A donor at the centre of a square quantum well in a magnetic field

An electron between hard walls at z = 0 and 1 has H = ½(p + A)² − 1/r, with r measured from z = 0.5 on the axis, and A = 0.25(−y, x), in effective atomic units. In the continuum, enclose E, the lowest level with L_z = −1 that is even about the midplane, measured from ½π² + 0.25.

Bounds are rounded outwards (lower ones down, upper ones up), with the costs Δ rounded down, and θ and the lowest K up. Percentages come from the printed bounds, and the one after “at most” is rounded up.

With ρ the distance in the plane, 1/r ≤ 1/ρ, and dropping the diamagnetic term gives the two-dimensional level n = 3/2, E ≥ −2/9 − 0.5, the last term being B(L_z − 1)/2.

Subband n is sin(nπz). The next six subbands of even parity, 3, 5, 7, 9, 11 and 13, cost 8, 24, 48, 80, 120 and 168 times ½π² more than the lowest, or at least Δ = 39.4, 118, 236, 394, 592 and 829. Hydrogen's ground state and the diamagnetic inequality give ⟨1/r⟩ ≤ √(2⟨K⟩) for the whole kinetic energy K. The ratio of that bound to K's excess over the threshold falls as K grows. So in the higher subbands it is greatest at their lowest K, about 44.7, where it's √89.4/39.4 ≤ θ = 0.24. So 0.76Δ is left after the attraction. Let V(ρ) be the elements of 1/r from the lowest subband, with V₁ the diagonal one. Keeping that subband alone, the planar well of depth V₁ bounds E from above. Completing a square with each higher subband's remaining cost gives the deeper well W = V₁ + ΣV²/(0.76Δ), which bounds it from below. The table shows three of the V. Its W sums five, unrounded, and charges the rest of the variance to the sixth Δ.
ρ | 1/ρ | V₁ | V to 3 | V to 5 | V to 7 | variance of 1/r | W | 1.3/ρ − 0.269 + 0.03125ρ²
0.04 | 25.0 | 9.66 | −5.0 | 3.0 | −2.1 | 43 | 10.6 | 32.2
0.07 | 14.3 | 7.54 | −3.2 | 1.5 | −0.86 | 13 | 7.90 | 18.3
0.1 | 10.0 | 6.25 | −2.2 | 0.83 | −0.39 | 5.6 | 6.42 | 12.7
0.2 | 5.00 | 4.01 | −0.80 | 0.13 | −0.044 | 0.66 | 4.03 | 6.23
0.3 | 3.33 | 2.94 | −0.37 | 0.016 | −0.010 | 0.14 | 2.94 | 4.07
0.6 | 1.67 | 1.60 | −0.071 | −0.0071 | −0.0026 | 0.0051 | 1.60 | 1.91
1 | 1.00 | 0.985 | −0.017 | −0.0026 | −9.0e-4 | 3.1e-4 | 0.985 | 1.06
2 | 0.500 | 0.498 | −0.0023 | −4.1e-4 | −1.4e-4 | 5.6e-6 | 0.498 | 0.506
3 | 0.333 | 0.333 | −7.0e-4 | −1.3e-4 | −4.4e-5 | 5.0e-7 | 0.333 | 0.446
5 | 0.200 | 0.200 | −1.5e-4 | −2.8e-5 | −9.7e-6 | 2.4e-8 | 0.200 | 0.772
The last column is proved to exceed W, so E ≥ −0.5 + 0.269 − 1.3²/(2·1.5²) ≥ −0.607. The mean squared separation along z is 1·(1/12 − 0.5/π²) ≈ 0.03267, so far out V₁ ≈ 1/ρ − 0.0163/ρ³.

Fine staircases put V₁'s level between −0.517687 and −0.517573, so E ≤ −0.517573. All the V² add up to the variance of 1/r in the lowest subband, so W's sum can stop after a few terms, with the remainder charged to the next Δ:
terms | next Δ | lower | gap/binding | seconds
0 | 39.4 | −0.517748 | 0.034% | 0.4
1 | 118 | −0.517745 | 0.033% | 0.5
2 | 236 | −0.517745 | 0.033% | 0.4
3 | 394 | −0.517745 | 0.033% | 0.4
5 | 829 | −0.517745 | 0.033% | 0.4
So one subband misses at most 0.034% of the binding energy, which is taken at the upper bound. The staircases' own error is 66% of the last gap.

The one-subband state has ⟨ρ⟩ ≈ 2.01 and ⟨V₁⟩ ≈ 0.611, and ⟨V²⟩/Δ is 0.0016/39.4 ≈ 4.1e-5 for 3, 9.5e-5/118 ≈ 8.1e-7 for 5, 2.6e-5/236 ≈ 1.1e-7 for 7, 8.6e-6/394 ≈ 2.2e-8 for 9 and 3.9e-6/592 ≈ 6.6e-9 for 11 (uncertified).

Moving the donor (at the centre only odd n couple):
its z | θ | lower | upper | gap/binding
0.5 | 0.24 | −0.517745 | −0.517573 | 0.033%
0.375 | 0.43 | −0.514452 | −0.514130 | 0.063%
0.25 | 0.43 | −0.505213 | −0.504737 | 0.094%
0.125 | 0.43 | −0.491951 | −0.491486 | 0.095%
0 | 0.43 | −0.476747 | −0.476360 | 0.081%
−0.25 | 0.43 | −0.445203 | −0.444933 | 0.061%